⁸Li in Elliott's model with Majorana exchange and pairing: Casimir bounds

⁸Li is modelled as one proton and three neutrons in the p shell, a finite basis of three oscillator orbitals, outside ⁴He. In MeV,
H = −0.1 Q·Q − 0.2 M − 0.4 P,
where Q = Σ √(16π/5) r²Y₂ is Elliott's quadrupole operator within the shell (oscillator length 1), M sums the exchange of positions over all pairs, and P is isovector pairing, which has the eigenvalue 3 on one fully coherent L = S = 0 pair. Bound the ground-state energy E.

After allowing for any numerical error, bounds are rounded outwards (lower ones down, upper ones up). Gaps come from the printed numbers.

E is at least the sum of the terms' separate minima, which group theory bounds. Q·Q = 4C − 3L(L + 1) ≤ 4C, with the SU(3) Casimir C = λ² + μ² + λμ + 3λ + 3μ. The orbital symmetry is a Young diagram of 4 boxes, with at most four columns (for the four spin–isospin states), the first two holding at least 3. Its greatest C comes from giving its rows to orbitals (n_z, n_x, n_y) in an extreme order, with λ = Σ(n_z − n_x) and μ = Σ(n_x − n_y). For [3 1],
3·(1,0,0) + (0,1,0) = (3, 1, 0), so (λ, μ) = (2, 1) and C = 16.
M is fixed by the diagram, as pairs in a row minus pairs in a column: 3 − 1 = 2.
The three diagrams are:
diagram | quanta | (λ, μ) | C | M | −0.4 C − 0.2 M
[3 1] | (3, 1, 0) | (2, 1) | 16 | 2 | −6.8
[2 2] | 2·(1,0,0) + 2·(0,1,0) = (2, 2, 0) | (0, 2) | 10 | 0 | −4
[2 1 1] | 2·(1,0,0) + (0,1,0) + (0,0,1) = (2, 1, 1) | (1, 0) | 4 | −2 | −1.2

The SO(5) quasi-spin Casimir gives P = (4 − v)(14 − v)/8 + [t(t + 1) − T(T + 1)]/2, when v nucleons of isospin t are unpaired. For T ≥ 1, its greatest values are 4 at (v, t, T) = (0, 0, 2), 3 at (2, 1, 1), 2 at (2, 0, 1), 1 at (2, 1, 2) and 0 at (4, 1, 1). Together, E ≥ −6.8 − 0.4·4 = −8.4 MeV.

The density-matrix conditions DQG (⟨O†O⟩ ≥ 0 for O quadratic in the nucleon operators) and T1, T2 (⟨O†O + OO†⟩ ≥ 0 for cubic O), averaged over isospin with ⟨T²⟩ ≥ 2, treat the terms together. The caps Q·Q ≤ 64, M ≤ 2 and P ≤ 4 can be added to them. Gaps to the best upper bound are shares of the quadrupole energy's cap, 6.4 MeV, and the relaxations' means are uncertified.
method | bound | gap | ⟨Q·Q⟩ | ⟨M⟩ | ⟨P⟩ | time
separate minima | ≥ −8.40 | 18% | – | – | – | –
DQG | ≥ −12.01 | 75% | 88.00 | 4.00 | 6.00 | 30 ms
DQG, caps | ≥ −8.40 | 18% | 64.00 | 2.00 | 4.00 | 30 ms
DQG, T1, T2 | ≥ −11.77 | 71% | 88.00 | 4.00 | 5.40 | 70 ms
DQG, T1, T2, caps | ≥ −8.40 | 18% | 64.00 | 2.00 | 4.00 | 60 ms
Hartree–Fock | ≤ −5.59 | – | 46.00 | 2.00 | 1.50 | 40 ms
diagonalization | ≤ −7.23 | – | 57.77 | 1.98 | 2.65 | 7 ms

The DQG optimum exceeds Q·Q's cap by 24, M's cap by 2 and P's cap by 2. Adding one cap alone raises its bound to −9.21 for Q·Q, −9.21 for M and −11.21 for P. With T1 and T2, the optimum exceeds Q·Q's cap by 24, M's cap by 2 and P's cap by 1.4. Bounding only the mean of T² admits states of lower isospin, for which these caps needn't hold. In the best trial state, the terms fall short of their caps by 0.1·(64 − 57.77) ≈ 0.62 MeV (Q·Q), 0.2·(2 − 1.98) ≈ 0.004 MeV (M) and 0.4·(4 − 2.65) ≈ 0.54 MeV (P). In all, −8.40 ≤ E ≤ −7.23 MeV. Any other diagram raises the separate minima by at least 2.8, and E is at most 1.17 above them, so the ground state has weight at least 1 − 1.17/2.8 ≥ 0.58 in [3 1].